A particle in a polyiamond of 20 triangles

·· ·· ▲A ·· ·· ·· ··
▼B ▲C ▼D ▲E ·· ▲F ··
·· ▼G ▲H ▼I ▲J ▼K ▲L
·· ▲M ▼N ▲O ▼P ▲Q ▼R
▲S ▼T ·· ·· ·· ·· ··

These equilateral triangles of side 1 are joined along their common edges. Bound the lowest eigenvalue λ₁ of the continuum −∇² with hard walls. How fast do the bounds converge?

Bounds are rounded outwards (lower ones down, upper ones up), and the tabulated levels μ are rounded down. Gaps and errors come from the printed numbers.

The area is 5√3, so Faber–Krahn gives λ₁ ≥ 2.097. Along the three lattice directions, chord lengths ℓ are at most (4, 4, 3) in I; (4, 3, 3) in H, J, N and P; (3, 3, 3) in O. Each chord costs at least π²/ℓ², |∇ψ|² is 2/3 of the three squared derivatives' sum, and no triangle, listed or not, has a smaller Σ1/ℓ² than the first, so λ₁ ≥ (2π²/3)(1/16 + 1/16 + 1/9) ≥ 1.553.

Crouzeix–Raviart functions are linear on each triangle and match only at edge midpoints. Their lowest level μ obeys μu = 16u − 4s, where s sums u over the other edges of an edge's two triangles. By Collatz–Wielandt, the largest s/u for any positive u on the 22 inner edges bounds μ from below:

edge | u | s | s/u ≤
AD | 17 | 27 + 28 = 55 | 3.236
BC | 17 | 27 + 27 = 54 | 3.177
CD | 27 | 17 + 17 + 27 + 28 = 89 | 3.297
CG | 27 | 17 + 27 + 44 = 88 | 3.260
DE | 28 | 17 + 27 + 49 = 93 | 3.322
EI | 49 | 28 + 65 + 69 = 162 | 3.307
FK | 25 | 55 + 28 = 83 | 3.320
GH | 44 | 27 + 65 + 54 = 146 | 3.319
HI | 65 | 49 + 44 + 54 + 69 = 216 | 3.324
HN | 54 | 44 + 65 + 31 + 38 = 178 | 3.297
IJ | 69 | 49 + 65 + 55 + 60 = 229 | 3.319
JK | 55 | 25 + 69 + 60 + 28 = 182 | 3.310
JP | 60 | 69 + 55 + 40 + 35 = 199 | 3.317
KL | 28 | 25 + 55 + 13 = 93 | 3.322
LR | 13 | 28 + 15 = 43 | 3.308
MN | 31 | 54 + 11 + 38 = 103 | 3.323
MT | 11 | 31 + 4 = 35 | 3.182
NO | 38 | 54 + 31 + 40 = 125 | 3.290
OP | 40 | 60 + 38 + 35 = 133 | 3.325
PQ | 35 | 60 + 40 + 15 = 115 | 3.286
QR | 15 | 13 + 35 = 48 | 3.200
ST | 4 | 11 | 2.750

So μ ≥ 16 − 4×133/40 = 27/10, from OP. Liu's bound 1/λ₁ ≤ 1/μ + (0.1893h)² allows for what such functions miss on triangles of side h. With h = 1 it gives λ₁ ≥ 2.461. From above, take a continuous piecewise linear ψ with these values on the lattice with h = 1/2, where dots lie on the wall:

             ·
           ·   ·
 ·   ·   ·   3   ·       ·
   ·   3   7   7   ·   ·   ·
     ·   7  13  11   ·   4   ·
       ·  11  17  16  12   7   ·
         ·  13  18  17  12   5   ·
       ·   5  10  12  10   6   ·
     ·   1   ·   ·   ·   ·   ·
   ·   0   ·
 ·   ·   ·

With Σψ² = 2687 and Σψψ′ = 6333 over neighbouring pairs, λ₁ ≤ 32(8061 − 6333)/(8061 + 6333) ≤ 3.842. On finer meshes, the same two methods give:

h | edges | μ | lower | upper | gap/upper | time
1/2 | 104 | 3.16889 | 3.0814 | 3.8364 | 20% | 10 ms
1/4 | 448 | 3.3239 | 3.2993 | 3.5539 | 7.2% | 20 ms
1/8 | 1856 | 3.383059 | 3.37666 | 3.46792 | 2.6% | 50 ms
1/16 | 7552 | 3.405979 | 3.40435 | 3.43882 | 1.0% | 0.4 s (also bounding λ₂ to λ₅)

Given λ₂ ≥ 5.87 from the last mesh, Lehmann–Goerisch with 1769 quartic functions narrows this to 3.42129 ≤ λ₁ ≤ 3.42147.

Against λ₁ ≈ 3.42138, halving h divides the lower bound's error by 2.78, 2.73 and 2.63 in turn, and the upper bound's by 3.13, 2.85 and 2.67. The widest corner is 300°, where ψ grows as r^(3/5), so the factor should tend to 2^(6/5) = 2.30 rather than 4.